Partition function of an Ising antiferromagnet on a 2×4 square grid

Spins σ = ±1 on sites a to h have H = −ΣJσσ′ over 10 bonds.
J = −1: ab, bc, bf, dh, ef, fg
J = −2: ae, cd, cg, gh
Bound ln Z at kT = 2.

Bounds are rounded outwards (lower ones down, upper ones up), and the gaps between them come from the printed numbers.

As a trial state, keep only the tree ae, bf, cd, cg, ef, fg, gh. Correlations multiply along it, with t₁ = tanh(1/2) = 0.4621 and t₂ = tanh(1) = 0.7616, so the other bonds' J⟨σσ⟩ are: ab via ef, t₁²t₂; bc via fg, t₁²t₂; dh via cg, t₂³. Gibbs–Bogoliubov adds (2t₁²t₂ + t₂³)/T to 8 ln 2 + 4 ln cosh(1) + 3 ln cosh(1/2), so ln Z ≥ 8.024. Retuning the tree's correlations gives 8.234, with bf moving most, to −0.81.

If a random tree contains each bond with probability ρ, then H is the mean of tree models with couplings J/ρ, and convexity bounds ln Z from above. With the two trees
ab, ae, cg, dh, ef, fg, gh
ab, ae, bc, bf, cd, cg, gh
equally likely, ln Z ≤ 8 ln 2 + ln cosh(1/2) + (11/2) ln cosh(1) + (1/2) ln cosh(2) ≤ 8.714. Weighting all spanning trees by Π|J| makes ρ = |J| times the effective resistance: 60/109 on bf; 64/109 on dh; 74/109 on bc, fg; 75/109 on ab, ef; 76/109 on cg; 173/218 on cd, gh; 92/109 on ae. That gives 8.681.

Any n sites can hold Σρ ≤ n − 1, and within that limit the best ρ evens out |J|/ρ. Taking the densest part each time, and then contracting it, gives the bonds among c, d, g, h, with Σ|J| = 7 for three tree bonds; then ae, with Σ|J| = 2 for one tree bond; then ab, bc, bf, ef, fg, with Σ|J| = 5 for three tree bonds. So ln Z ≤ 8 ln 2 + 3 ln cosh(7/6) + ln cosh(1) + 3 ln cosh(5/6) ≤ 8.617, whatever the signs.

Splitting Z by the relative signs of some spins merges them into one, which feels the sum of their fields. Each line bounds one branch's ln Z with its own best ρ, after any constant ΣJσσ′/T among the merged spins.
b = g: field −a − 3c − 2f − 2h; 7 ln 2 + ln cosh(3/2) + 2 ln cosh(5/4) + 3 ln cosh(1) ≤ 8.2803
b = −g: field −a + c + 2h; 7 ln 2 + 4 ln cosh(1) + 2 ln cosh(1/2) ≤ 6.8274
b = g = d: field −a − 5c − 2f − 3h; 6 ln 2 + ln cosh(5/2) + ln cosh(3/2) + 3 ln cosh(1) ≤ 8.12924
b = g = −d: field −a − c − 2f − h; 6 ln 2 + 3 ln cosh(1) + 2 ln cosh(1/2) ≤ 5.70046
b = −g = d: field −a − c + h; 6 ln 2 + ln cosh(1) + 4 ln cosh(1/2) ≤ 5.07313
b = −g = −d: field −a + 3c + 3h; 6 ln 2 + 2 ln cosh(3/2) + ln cosh(1) + 2 ln cosh(1/2) ≤ 6.54378
b = g = d = e: field −3a − 5c − 3f − 3h; 5 ln 2 + ln cosh(5/2) + 3 ln cosh(3/2) ≤ 7.846
b = g = d = −e: field a − 5c − f − 3h; 5 ln 2 + ln cosh(5/2) + ln cosh(3/2) + 2 ln cosh(1/2) ≤ 6.375
b = g = −d = e: field −3a − c − 3f − h; 5 ln 2 + 2 ln cosh(3/2) + 2 ln cosh(1/2) ≤ 5.417
b = g = −d = −e: field a − c − f − h; 5 ln 2 + 4 ln cosh(1/2) ≤ 3.947
b = −g = d = e: field −3a − c − f + h; 5 ln 2 + ln cosh(3/2) + 3 ln cosh(1/2) ≤ 4.682
b = −g = d = −e: field a − c + f + h; 5 ln 2 + 4 ln cosh(1/2) ≤ 3.947
b = −g = −d = e: field −3a + 3c − f + 3h; 5 ln 2 + 3 ln cosh(3/2) + ln cosh(1/2) ≤ 6.153
b = −g = −d = −e: field a + 3c + f + 3h; 5 ln 2 + 2 ln cosh(3/2) + 2 ln cosh(1/2) ≤ 5.417
The table sums Z over the branches, giving each its own retuned tree for the lower bound. The spins are picked greedily for the upper bound, in an untimed search. Gaps are relative to ln Z − 8 ln 2, which by enumeration is 2.815.
spins merged | ln Z ≥ | ln Z ≤ | gap | time
bg | 8.302 | 8.491 | 6.7% | 0.06 s
bgd | 8.324 | 8.422 | 3.5% | 0.06 s
bgde | 8.360 | 8.361 | 0.036% | 0.02 s

Of three rings of 4 bonds, none is frustrated. Enumeration gives the levels −14 (×2), −10 (×4), −8 (×16), −6 (×12), … and ln Z = 8.360. Bethe's choice ρ = 1 gives 8.001, which the bounds already show to be too low. At other temperatures, without branching, ln Z is bounded as follows.
T | tree ≥ | exact | reweighted ≤
8 | 5.69 | 5.72 | 5.77
4 | 6.16 | 6.25 | 6.41
1 | 14.74 | 14.75 | 14.85
1/2 | 28.69 | 28.69 | 28.70